Exactly solvable pieces for the spin-1/2 Heisenberg model on a partly bond-decorated hexagonal close-packed lattice, J = (1, 1)

Spins 1/2 sit on the infinite hexagonal close-packed lattice with an extra site on each bond of one kind. Its 3D cell has eight sites (A1, A2, B1 to B6), and B1(0,−1,0) is B1 shifted by (0,−1,0) cells. Each cell's 18 bonds form two symmetry classes:
class 1, J₁ = 1: A1–B1, A1–B1(0,−1,0), A1–B3, A1–B3(1,0,0), A1–B5, A1–B5(1,1,0), A2–B2, A2–B2(1,1,0), A2–B4, A2–B4(0,−1,0), A2–B6, A2–B6(1,0,0) (making sheets)
class 2, J₂ = 1: A1–A2, A1–A2(−1,0,0), A1–A2(0,1,0), A1–A2(0,0,−1), A1–A2(−1,0,−1), A1–A2(0,1,−1) (original bonds, making a connected net)
H = Σ J Sᵢ·Sⱼ counts each bond once, with ħ = 1. Bound the ground-state energy per site, e.

Decimal bounds are rounded outwards (lower ones down, upper ones up). Gaps and percentages come from the printed numbers.

Let cₖ be the mean of ⟨S·S⟩ over class k. The classes have 3/2 and 3/4 bonds per site, so e = (3/2)c₁ + (3/4)c₂. An operator inequality on a small piece, averaged over its symmetry copies, constrains c₁ and c₂ in any state. Minimizing e under such constraints gives a lower bound. A piece's sites are numbered as listed, and a sum of spins shares its letter with its quantum number.

Single bonds allow −3/4 ≤ c₁, c₂ ≤ 1/4, so e ≥ −27/16, with the optimum c = (−3/4, −3/4).

Stars.
(a) On the six-arm star {A1, B1, B3, B5, B1(0,−1,0), B3(1,0,0), B5(1,1,0)}, K = S₂+…+S₇ and T = S₁+K give S₁·K = (1/2)T(T+1) − (1/2)K(K+1) − 3/8, with minimum −2 at (K, T) = (3, 5/2) (next −3/2 at (2, 3/2), then −1 at (1, 1/2)). Its six bonds of class 1 give 6c₁ ≥ −2, which the last optimum's −9/2 violates.
(b) On the twelve-arm star {A1, A2, B1, B3, B5, A2(−1,0,0), A2(0,1,0), A2(0,0,−1), B1(0,−1,0), B3(1,0,0), A2(−1,0,−1), A2(0,1,−1), B5(1,1,0)}, K = S₂+…+S₁₃ and T = S₁+K give S₁·K = (1/2)T(T+1) − (1/2)K(K+1) − 3/8, with minimum −7/2 at (K, T) = (6, 11/2) (next −3 at (5, 9/2), then −5/2 at (4, 7/2)). Its six class-1 and six class-2 bonds give 6c₁ + 6c₂ ≥ −7/2, which the last optimum's −9 violates.
By (a) and (b), e = (1/8)(6c₁) + (1/8)(6c₁ + 6c₂) ≥ −1/4 − 7/16 = −11/16, now at c = (−1/3, −1/4).

Complete multipartite pieces.
(c) On the square {A1, B4, A2, A2(0,1,0)} (opposite corners first), K = S₁+S₂, L = S₃+S₄ and T = K+L give K·L = (1/2)T(T+1) − (1/2)L(L+1) − (1/2)K(K+1), with minimum −2 at (K, L, T) = (1, 1, 0) (next −1 at (1, 1, 1)). Its bonds 2–3, 2–4 (class 1) and 1–3, 1–4 (class 2) give 2c₁ + 2c₂ ≥ −2, which the last optimum's −7/6 satisfies.
They gain nothing, as c = (−1/3, −1/4) still satisfies all 3 inequalities kept for these pieces. The others are 6c₂ ≥ −5/2, from equal weights on the complete bipartite graph of 2 + 3 sites {A1, A1(0,0,1), A2, A2(−1,0,0), A2(0,1,0)}; and 2c₁ + 4c₂ ≥ −5/2, from equal weights on the complete bipartite graph of 2 + 3 sites {A1, A1(1,0,0), A2, A2(0,0,−1), B3(1,0,0)}.

Trial states give upper bounds.
Put A2, B1, B3 and B5 down and A1, B2, B4 and B6 up in every cell. Then 12 of 12 and 6 of 6 bonds are antiparallel, so c = (−1/4, −1/4) and e ≤ −9/16 = −0.5625.
On each antiparallel bond, with i up and j down, now apply exp(−2iθ SˣᵢSʸⱼ), and write s = sin θ, u = cos θ. These gates commute, and a partner of spin S shortens a site's mean spin by u^(2S). Summing 2S over a site's partners gives m = 12 (A1, A2) and 2 (B1, B2, B3, B4, B5, B6). With g = uᵐ⁻¹, a gated bond's ⟨S·S⟩ is multiplied by gᵢgⱼ + s(gᵢ + gⱼ):
  c₁ = −(1/4)u¹² − (1/4)su − (1/4)su¹¹
  c₂ = −(1/4)u²² − (1/2)su¹¹
At s = 0.12, c ≈ (−0.28665, −0.26853) and e ≤ −0.6313.

Each row keeps the pieces above it, except in the last column. Gaps run from the exact fractions above to the −0.6313 of the gated state, relative to its magnitude.
pieces added | inequalities kept for these pieces (the strongest for each left side) | e ≥ | gap | e ≥ from these and single bonds
single bonds | 4 | −1.6875 | 167% | −1.6875
stars | 7 | −0.6875 | 8.9% | −0.6875
complete multipartite pieces | 3 | −0.6875 | 8.9% | −1.3125
The last column also rests on:
  for complete multipartite pieces, e = (3/4)c₁ + (3/8)(2c₁ + 2c₂) ≥ −9/16 − 3/4 = −21/16
Of the inequalities kept in all rows together, five aren't printed above, as no bound in the table needs them.

So −0.6875 ≤ e ≤ −0.6313. The gated state leaves slack 0.2801 in (a) and 0.1689 in (b). Multiplied by 1/8 and 1/8, that is 62% and 38% of the gap of 0.0562. With e ≤ −0.6313, single bonds and the lettered inequalities force −0.334 ≤ c₁ ≤ −0.258; −0.325 ≤ c₂ ≤ −0.175. Separable pairs have c₁ ≥ −1/4, so there are entangled bonds in class 1.